Two electrons and a fixed charge of 1.2, lowest ³Pᵉ state: a two-sided bound from Temple's inequality, and the terms that raise the lower bound

Electrons 1 and 2 move around a fixed nucleus of charge 1.2. Their distances from it are a and b, and from each other u, and ∇ acts on the coordinates of both. E is the lowest level with orbital angular momentum 1 and even parity. In atomic units
  H = −∇²/2 + V, with V = −6/(5a) − 6/(5b) + 1/u.
The task is to bound E from both sides, without a basis set. Proved bounds are rounded outwards at each step, starting from unrounded values. The window and the final percentages come from the printed energies, and a number after “at most” is rounded up.

Use Hylleraas's coordinates s = a + b, t = a − b and u. Let p = ab, and let c = (a² + b² − u²)/(2ab) be the cosine of the angle at the nucleus. So V = 1/u − 6s/(5p), and the configurations are |t| ≤ u ≤ s. The Cartesian coordinates x₁, y₁, x₂, y₂ are measured from the nucleus. The lowest state with angular momentum 0 about the z axis is unique and has no nodes beyond those that its symmetry forces, so it is χ times a function of s, t and u that is even in t, where χ = x₁y₂ − y₁x₂. As ∇²χ = 0, ∇²(χf) = χΔf, where Δf = ∇²f + 2∇χ·∇f/χ. Then
  |∇s|² = 2, |∇t|² = 2, |∇u|² = 2, ∇s·∇t = 0, ∇s·∇u = s(1 − c)/u, ∇t·∇u = t(1 + c)/u, Δs = 4s/p, Δt = −4t/p, Δu = 8/u.

Let E₁ be the next level among states of this form, or the start of their continuum if there is none. On these states (H − E)(H − E₁) ≥ 0, as no level lies between. For a trial state with mean ⟨H⟩ < E₁ and variance σ² = ⟨H²⟩ − ⟨H⟩², that gives
  ⟨H⟩ − σ²/(E₁ − ⟨H⟩) ≤ E ≤ ⟨H⟩ (Temple's inequality).
E₁ may be replaced by a proved lower bound that is still above ⟨H⟩, but not by a variational estimate, which is too high. So first bound E₁ from below.

Leaving out the nonnegative term 1/u can only lower each level. What is left is K = −∇²/2 − 6/(5a) − 6/(5b). The two particles then move independently in hydrogen-like orbitals of energy −18/(25n²), and the two lowest states of this symmetry are 2p² and 2p3p. This proves E₁ ≥ −0.26.

To keep part of the repulsion, use Bazley's projection. For orthonormal states |i⟩ and the matrix U with entries ⟨i|u|j⟩, Cauchy–Schwarz gives 1/u ≥ Σ|i⟩(U⁻¹)ᵢⱼ⟨j|. Take the N lowest states of K. Then H is above an operator that is K + U⁻¹ on their span, and K on the rest.
  state | level of K | its row of U, up to the diagonal
  2p² | −9/25 | 6.0156
  2p3p | −13/50 | −1.6171, 11.2223
  2p4p | −9/40 | −0.6266, −2.9622, 19.6913
  2p5p | −261/1250 | −0.3655, −1.1855, −5.1717, 30.7694
  2p6p | −1/5 | −0.2506, −0.7021, −2.0411, −7.9225, 44.4181
  2p7p | −477/2450 | −0.1872, −0.4865, −1.1999, −3.0882, −11.2028, 60.6045
E₁ is at least the smaller of the N × N matrix's second eigenvalue and the first level of K that is left out.
  N | second eigenvalue | first level left out
  2 | −0.1504 | −0.2250
  3 | −0.1808 | −0.2088
  4 | −0.1837 | −0.2000
  5 | −0.1840 | −0.1947
  6 | −0.1841 | −0.1913
With the exact U, N = 6 proves E₁ ≥ −0.1913.

The better of these is E₁ ≥ −0.1913. Now take ψ = χP exp(−S). For any function g,
  H(χg exp(−S)) = χ(Wg + ∇S·∇g − Δg/2) exp(−S), with W = V + ΔS/2 − |∇S|²/2.
The variance is the mean square of Hψ/ψ − ⟨H⟩, the deviation of the local energy. Each round shows how much of it lies in a few regions, but chooses its term by scanning a fixed list of 28 terms for P and 1 for S. A constant in a denominator is tried at two values, and the better is used. Terms are ranked by the lower bound that they give, or by ⟨H⟩ if they give none. The best term, one of the next four, the one with the lowest ⟨H⟩ and a few drawn at random are shortlisted and optimized more thoroughly, and the best of them is kept. A large variational calculation, which is no part of the proof, is done first to set the regions and the constants, to measure gains and to judge when to stop.
The tables below are only computed. Those of the shortlists use unrounded values, and leave out near-ties with the best. For each state that is kept, P is optimized again after S is rounded, and ⟨H⟩ and σ² are enclosed by quadrature with rigorous error bounds.

Start with S = 0.44s and P = 1. The local energy is
  W = 1/u − 0.1936 − 0.32s/p,
so its mean and variance follow from those of its terms, which are shown rounded:
  term | mean | covariances with the terms so far
  1/u | 0.144375 | 0.004969
  s/p | 0.44000 | 0.00706, 0.03227
Then ⟨H⟩ ≈ −0.190025 and σ² ≤ 0.00376. As ⟨H⟩ is above −0.1913, this gives no lower bound yet.

Round 1. Of six regions, which may overlap, those with the most variance are:
  region | probability | share of σ² | mean deviation there
  u < 5 | 15% | 59% | 0.07
  s < 8 | 17% | 40% | 0.002
  c > 0.5 | 16% | 58% | 0.08
With S = αs, some shortlisted terms for P have these values of ∇S·∇g − Δg/2:
  g = st²u: −st²(7 + c)/u − 2su + 2st²u/p + αs²t²(1 − c)/u + 2αt²u
  g = u²/s: −8/s − 2u²/s³ + 2u²/(sp) − 2c/s + 2α − 2αu²/s² − 2αc
  g = t²u: −2t²(3 + c)/u − 2u + 4t²u/p + αst²(1 − c)/u
  g = st⁴: −12st² + 6st⁴/p + 2αt⁴
  g = su: s(c − 5)/u − 2su/p + αs²(1 − c)/u + 2αu
With all the parameters optimized again for each shortlisted term:
  term | its coefficient | ⟨H⟩ | σ² | lower bound
  st²u in P | 0.00015 | −0.1958 | 0.00191 | −0.619
  u²/s in P | 0.17 | −0.1979 | 7.41×10⁻⁴ | −0.311
  u in S | −0.13 | −0.1977 | 6.24×10⁻⁴ | −0.295
  t²u in P | 0.0023 | −0.1971 | 0.00134 | −0.430
  st⁴ in P | 0.0000080 | −0.1935 | 0.00249 | −1.30
  su in P | 0.042 | −0.1972 | 6.68×10⁻⁴ | −0.310
Keep u in S, although u²/s in P gives a lower ⟨H⟩. Rounded, S = 0.54s − 0.13u and P = 1.
Then ⟨H⟩ ≈ −0.197770 and σ² ≤ 6.37×10⁻⁴. Temple's correction is at most 6.37×10⁻⁴/0.00647 ≤ 0.0985, which proves −0.2963 ≤ E ≤ −0.19777.

Round 2. Of six regions, which may overlap, those with the most variance are:
  region | probability | share of σ² | mean deviation there
  min(a, b) < 2 | 8% | 44% | −0.037
  s < 8 | 17% | 30% | 0.005
  c > 0.5 | 7% | 31% | −0.017
With S = αs + βu, some shortlisted terms for P have these values of ∇S·∇g − Δg/2:
  g = st⁴: −12st² + 6st⁴/p + 2αt⁴ + βst⁴(5 + 3c)/u
  g = su²: 2s(c − 6) − 2su²/p + 2αs²(1 − c) + 2αu² + βsu(5 − c)
  g = u³: −18u + 3αsu(1 − c) + 6βu²
  g = st²: −2s + 2st²/p + 2αt² + βst²(3 + c)/u
With all the parameters optimized again for each shortlisted term:
  term | its coefficient | ⟨H⟩ | σ² | lower bound
  st⁴ in P | 0.0000015 | −0.19867 | 6.04×10⁻⁴ | −0.2807
  su² in P | −0.000037 | −0.19773 | 6.01×10⁻⁴ | −0.2912
  u³ in P | −0.000047 | −0.19775 | 5.87×10⁻⁴ | −0.2887
  st² in P | 0.00080 | −0.20063 | 3.72×10⁻⁴ | −0.2405
  t²/(5 + u) in P | 0.14 | −0.20119 | 1.33×10⁻⁴ | −0.2146
Keep t²/(5 + u) in P. Rounded, S = 0.5s − 0.105u and P = 1 + 0.15t²/(5 + u).
Then ⟨H⟩ ≈ −0.201211 and σ² ≤ 1.34×10⁻⁴. Temple's correction is at most 1.34×10⁻⁴/0.00991 ≤ 0.0136, which proves −0.2149 ≤ E ≤ −0.20121.

Round 3. Of six regions, which may overlap, those with the most variance are:
  region | probability | share of σ² | mean deviation there
  u < 5 | 7% | 47% | 0.006
  s < 8 | 12% | 37% | −0.002
  c > 0.5 | 9% | 52% | 0.002
With S = αs + βu, some shortlisted terms for P have these values of ∇S·∇g − Δg/2:
  g = u²/s: −2(4 + c)/s − 2u²/s³ + 2u²/(sp) + 2α(1 − c) − 2αu²/s² + βu(3 + c)/s
  g = u/(5 + u): −4/(u(5 + u)) + αs(1 − c)/(u(5 + u)) + 2β/(5 + u) + 6/(5 + u)² − αs(1 − c)/(5 + u)² − 2βu/(5 + u)² − 2u/(5 + u)³
With all the parameters optimized again for each shortlisted term:
  term | its coefficient | ⟨H⟩ | σ² | lower bound
  t²/(20 + u) in P | −0.12 | −0.20112 | 1.30×10⁻⁴ | −0.2144
  u/(5 + s) in P | 1.3 | −0.20109 | 6.36×10⁻⁵ | −0.2076
  u²/s in P | −0.032 | −0.20137 | 9.22×10⁻⁵ | −0.2105
  u/(5 + u) in P | 1.1 | −0.20109 | 4.75×10⁻⁵ | −0.2059
  u³ in P | −0.000054 | −0.20130 | 9.91×10⁻⁵ | −0.2112
Keep u/(5 + u) in P, although u²/s in P gives a lower ⟨H⟩. Rounded, S = 0.507s − 0.08u and P = 1 + 0.2t²/(5 + u) + u/(5 + u).
Then ⟨H⟩ ≈ −0.201110 and σ² ≤ 4.81×10⁻⁵. Temple's correction is at most 4.81×10⁻⁵/0.00981 ≤ 0.00491, which proves −0.20603 ≤ E ≤ −0.20111.

Round 4. Of six regions, which may overlap, those with the most variance are:
  region | probability | share of σ² | mean deviation there
  u < 5 | 9% | 30% | 0.004
  min(a, b) < 2 | 9% | 33% | −0.001
  c > 0.5 | 9% | 38% | 0.002
With S = αs + βu, some shortlisted terms for P have these values of ∇S·∇g − Δg/2:
  g = s: −2s/p + 2α + βs(1 − c)/u
  g = 1/(30 + s): 2s/(p(30 + s)²) − 2α/(30 + s)² − βs(1 − c)/(u(30 + s)²) − 2/(30 + s)³
  g = u⁴: −28u² + 4αsu²(1 − c) + 8βu³
  g = t²: −2 + 4t²/p + 2βt²(1 + c)/u
  g = su: s(c − 5)/u − 2su/p + αs²(1 − c)/u + 2αu + βs(3 − c)
  g = st²u: −st²(7 + c)/u − 2su + 2st²u/p + αs²t²(1 − c)/u + 2αt²u + βst²(5 + c)
With all the parameters optimized again for each shortlisted term:
  term | its coefficient | ⟨H⟩ | σ² | lower bound
  st⁴ in P | 0.0000012 | −0.20134 | 4.06×10⁻⁵ | −0.2054
  s in P | −0.032 | −0.20124 | 3.77×10⁻⁵ | −0.2050
  1/(30 + s) in P | −70 | −0.20131 | 3.47×10⁻⁵ | −0.2048
  u⁴ in P | −0.0000021 | −0.20109 | 4.34×10⁻⁵ | −0.2055
  t² in P | 0.0040 | −0.20121 | 4.48×10⁻⁵ | −0.2057
  su in P | −0.00058 | −0.20113 | 4.66×10⁻⁵ | −0.2059
  st²u in P | no gain (meaning under about 1% of what is left to gain)
Keep 1/(30 + s) in P, although st⁴ in P gives a lower ⟨H⟩. Rounded, S = 0.48s − 0.075u and P = 1 − 0.18t²/(5 + u) − 1.2u/(5 + u) − 68/(30 + s).
Then ⟨H⟩ ≈ −0.201305 and σ² ≤ 3.55×10⁻⁵. Temple's correction is at most 3.55×10⁻⁵/0.0100 ≤ 0.00355, which proves −0.20486 ≤ E ≤ −0.20130.

Round 5. Of six regions, which may overlap, those with the most variance are:
  region | probability | share of σ² | mean deviation there
  min(a, b) < 2 | 9% | 47% | −0.003
  max(a, b) > 15 | 2% | 25% | −0.011
  c > 0.5 | 9% | 32% | within ±0.0005
With S = αs + βu, some shortlisted terms for P have these values of ∇S·∇g − Δg/2:
  g = t⁴: −12t² + 8t⁴/p + 4βt⁴(1 + c)/u
  g = u/(20 + u): −4/(u(20 + u)) + αs(1 − c)/(u(20 + u)) + 2β/(20 + u) + 6/(20 + u)² − αs(1 − c)/(20 + u)² − 2βu/(20 + u)² − 2u/(20 + u)³
  g = u³/s²: −6u(2 + c)/s² − 6u³/s⁴ + 4u³/(s²p) + 3αu(1 − c)/s − 4αu³/s³ + 2βu²(2 + c)/s²
With all the parameters optimized again for each shortlisted term:
  term | its coefficient | ⟨H⟩ | σ² | lower bound
  t⁴ in P | −0.000014 | −0.201618 | 1.83×10⁻⁵ | −0.20339
  u/(20 + u) in P | no gain
  u³ in P | 0.000046 | −0.201311 | 2.97×10⁻⁵ | −0.20427
  u³/s² in P | 0.022 | −0.201371 | 2.94×10⁻⁵ | −0.20429
  u²/s in P | 0.039 | −0.201401 | 2.87×10⁻⁵ | −0.20424
Keep t⁴ in P. Rounded, S = 0.466s − 0.07u and P = 1 − 0.12t²/(5 + u) − 0.8u/(5 + u) − 57/(30 + s) − 0.000014t⁴.
Then ⟨H⟩ ≈ −0.201616 and σ² ≤ 1.89×10⁻⁵. Temple's correction is at most 1.89×10⁻⁵/0.0103 ≤ 0.00184, which proves −0.20346 ≤ E ≤ −0.20161.

Round 6. Of six regions, which may overlap, those with the most variance are:
  region | probability | share of σ² | mean deviation there
  u < 5 | 8% | 34% | 0.0041
  max(a, b) > 15 | 4% | 21% | −0.0028
  c > 0.5 | 10% | 49% | 0.0017
With S = αs + βu, some shortlisted terms for P have these values of ∇S·∇g − Δg/2:
  g = s²u: 2s²(c − 3)/u − 2u − 4s²u/p + αs³(1 − c)/u + 4αsu + 2βs²(2 − c)
  g = s²t²: −2s² − 2t² + 4αst² + 4βs²t²/u
  g = t²u: −2t²(3 + c)/u − 2u + 4t²u/p + αst²(1 − c)/u + 2βt²(2 + c)
With all the parameters optimized again for each shortlisted term:
  term | its coefficient | ⟨H⟩ | σ² | lower bound
  s²u in P | no gain
  u/(5 + s) in P | −0.60 | −0.201650 | 1.42×10⁻⁵ | −0.20302
  s²t² in P | no gain
  u/(20 + u) in P | −1.2 | −0.201609 | 1.40×10⁻⁵ | −0.20297
  t²/(20 + u) in P | −0.045 | −0.201626 | 1.80×10⁻⁵ | −0.20337
  t²u in P | 0.000074 | −0.201599 | 1.68×10⁻⁵ | −0.20323
Keep u/(20 + u) in P, although u/(5 + s) in P gives a lower ⟨H⟩. Rounded, S = 0.466s − 0.054u and P = 1 − 0.11t²/(5 + u) − 0.3u/(5 + u) − 55/(30 + s) − 0.000018t⁴ − 1.2u/(20 + u).
Then ⟨H⟩ ≈ −0.201601 and σ² ≤ 1.45×10⁻⁵. Temple's correction is at most 1.45×10⁻⁵/0.0103 ≤ 0.00141, which proves −0.20302 ≤ E ≤ −0.20160.

Round 7. Of six regions, which may overlap, those with the most variance are:
  region | probability | share of σ² | mean deviation there
  u < 5 | 8% | 36% | 0.0031
  s < 8 | 13% | 22% | 0.0016
  c > 0.5 | 10% | 51% | 0.0015
With all the parameters optimized again for each shortlisted term:
  term | its coefficient | ⟨H⟩ | σ² | lower bound
  t²/(20 + u) in P | −0.27 | −0.201636 | 7.62×10⁻⁶ | −0.20237
  s²t² in P | −0.000021 | −0.201682 | 8.38×10⁻⁶ | −0.20249
  t² in P | −0.0061 | −0.201644 | 7.82×10⁻⁶ | −0.20240
  st²u in P | −0.000017 | −0.201661 | 1.10×10⁻⁵ | −0.20272
Keep t²/(20 + u) in P, although s²t² in P gives a lower ⟨H⟩. Rounded, S = 0.468s − 0.04u and P = 1 − 0.015t²/(5 + u) − 0.04u/(5 + u) − 56/(30 + s) − 0.000021t⁴ − 2.3u/(20 + u) − 0.264t²/(20 + u).
Then ⟨H⟩ ≈ −0.2016300 and σ² ≤ 7.78×10⁻⁶. Temple's correction is at most 7.78×10⁻⁶/0.0103 ≤ 7.56×10⁻⁴, which proves −0.202387 ≤ E ≤ −0.201630.
Only seven rounds were planned, so stop here.

The window is 7.6×10⁻⁴ wide, at most 3.5% of the binding energy below the continuum for this symmetry at −0.18. The large variational calculation gives E ≈ −0.201721 and E₁ ≤ −0.1829 (computed). So 88% of the window lies below E, and a better bound on E₁ could cut Temple's correction by at most 45%.